Seven quantum particles joined as a network of 15 bonds: bounds from springs

Seven distinguishable particles of mass 1 move in the three-dimensional continuum at zero total momentum. They are bonded along 12, 13, 14, 15, 16, 17, 26, 27, 35, 45, 46, 47, 56, 57, 67, and H = Σpᵢ²/2mᵢ + Σ_bonds v(r), with ħ = 1. Bound the ground-state energy E for v = −1/√r and v = r⁴.

Bounds are rounded outwards (lower ones down, upper ones up), and the constants in their formulas in the safe direction. Percentages come from the printed numbers.

If the kinetic energy is at least Σap², with each p conjugate to its bond, then E is at least the sum of the lowest levels e(a) of ap² + v. The naive split divides each particle's 1/2m equally among its bonds. Any springs kr²/2 on the bonds give a split that wastes nothing: if their ground state has ⟨r²⟩ = (3/2)D on a bond, then a = kD²/2 and p = Σₗ⟨rₗ·r⟩pₗ/⟨r²⟩ (optimized Hall–Post). In the tables D, a and e are rounded down in turn, and sums count each bond of a row. For k = 1 the normal modes' z = ω² solve (z − 6)(z − 7)(z⁴ − 17z³ + 102z² − 252z + 214) = 0, and are 1.89, 3.21, 5.53, 6, 6.37, 7, so Σω = ΣD ≈ 13.14.
bonds | naive a | D | a
12 | 1/12 + 1/6 = 1/4 | 0.91158 | 0.41548
13 | 1/12 + 1/4 = 1/3 | 1.02355 | 0.52382
14 | 1/12 + 1/8 = 5/24 | 0.84200 | 0.35448
15 | 1/12 + 1/10 = 11/60 | 0.79287 | 0.31432
16, 17 | 1/12 + 1/10 = 11/60 | 0.79520 | 0.31617
26, 27 | 1/6 + 1/10 = 4/15 | 0.92823 | 0.43080
35 | 1/4 + 1/10 = 7/20 | 1.03787 | 0.53858
45 | 1/8 + 1/10 = 9/40 | 0.86729 | 0.37609
46, 47 | 1/8 + 1/10 = 9/40 | 0.86413 | 0.37336
56, 57 | 1/10 + 1/10 = 1/5 | 0.83546 | 0.34899
67 | 1/10 + 1/10 = 1/5 | 0.81649 | 0.33332

For v = −1/√r, scaling gives e(a) ≥ −0.438042/a^(1/3). The best springs obey k ∝ 1/D^(5/4), solved by iteration (0.07 s) and rounded.
bond | naive e | e at k = 1 | tuned k | D | a | e
12 | −0.6954 | −0.5871 | 0.78 | 1.0144 | 0.4013 | −0.5939
13 | −0.6318 | −0.5435 | 0.57 | 1.2977 | 0.4799 | −0.5595
14 | −0.7390 | −0.6190 | 0.92 | 0.8870 | 0.3619 | −0.6147
15 | −0.7711 | −0.6443 | 0.98 | 0.8429 | 0.3481 | −0.6228
16 (×2) | −0.7711 | −0.6430 | 1 | 0.8297 | 0.3442 | −0.6251
26 (×2) | −0.6806 | −0.5800 | 0.76 | 1.0329 | 0.4054 | −0.5919
35 | −0.6216 | −0.5384 | 0.56 | 1.3197 | 0.4876 | −0.5566
45 | −0.7203 | −0.6069 | 0.88 | 0.9210 | 0.3732 | −0.6085
46 (×2) | −0.7203 | −0.6084 | 0.89 | 0.9093 | 0.3679 | −0.6114
56 (×2) | −0.7491 | −0.6222 | 0.93 | 0.8784 | 0.3587 | −0.6166
67 | −0.7491 | −0.6318 | 0.97 | 0.8512 | 0.3514 | −0.6208
Summing over bonds gives E ≥ −10.7705 (naive), −9.0782 (k = 1) and −9.0668 (tuned k). Parabolas α + 0.076 kr²/2 that touch v lie above it, so envelope theory gives Σα + (3/2)Σω ≤ −12.4368 + 18.0460 × √0.076, and E ≤ −7.4618. A Gaussian with variances sD has ⟨H⟩ ≤ 4.5115/s − 13.068/s^(1/4), so E ≤ −8.8012 at s = 1.54. Write it as exp(−ρ²/4s). Any function of this hyperradius ρ sees at most −1.0026∇² − 26.440/√ρ in 18 dimensions, the operator that reproduces those terms, so E ≤ −8.8490.
Thus −9.0668 ≤ E ≤ −8.8490. Relative to the best upper bound, the three splits fall short by 22%, 2.6% and 2.5%, and the envelope misses by 16%. Tuning the springs closes 5% of the gap left at k = 1.

For v = r⁴, scaling gives e(a) ≥ 3.79967 a^(2/3). The best springs obey k ∝ D, solved by iteration (0.06 s) and rounded.
bond | naive e | e at k = 1 | tuned k | D | a | e
12 | 1.507 | 2.11566 | 0.91 | 0.96129 | 0.42045 | 2.13249
13 | 1.826 | 2.46907 | 0.99 | 1.04402 | 0.53953 | 2.51819
14 | 1.335 | 1.90315 | 0.86 | 0.90477 | 0.35200 | 1.89426
15 | 1.226 | 1.75655 | 0.81 | 0.85364 | 0.29512 | 1.68426
16 (×2) | 1.226 | 1.76343 | 0.82 | 0.86029 | 0.30344 | 1.71577
26 (×2) | 1.574 | 2.16735 | 0.93 | 0.97638 | 0.44329 | 2.20904
35 | 1.887 | 2.51523 | 1 | 1.05624 | 0.55782 | 2.57479
45 | 1.405 | 1.97973 | 0.88 | 0.92834 | 0.37919 | 1.99059
46 (×2) | 1.405 | 1.97014 | 0.88 | 0.92681 | 0.37794 | 1.98622
56 (×2) | 1.299 | 1.88345 | 0.85 | 0.90073 | 0.34480 | 1.86834
67 | 1.299 | 1.82664 | 0.83 | 0.88216 | 0.32295 | 1.78855
Summing over bonds gives E ≥ 21.493 (naive), 30.13477 (k = 1) and 30.14187 (tuned k). Parabolas α + 3.42 kr²/2 that touch v lie below it, so envelope theory gives Σα + (3/2)Σω ≥ −8.580 + 18.559 × √3.42, and E ≥ 25.741. A Gaussian with variances sD has ⟨H⟩ ≤ 4.6398/s + 195.67 s², so E ≤ 30.522 at s = 0.228. Functions of its hyperradius see at most −1.0311∇² + 0.54353 ρ⁴ in 18 dimensions, so E ≤ 30.422.
Thus 30.14187 ≤ E ≤ 30.422. Relative to the best upper bound, the three splits fall short by 29%, 0.94% and 0.92%, and the envelope misses by 15%. Tuning the springs closes 2% of the gap left at k = 1.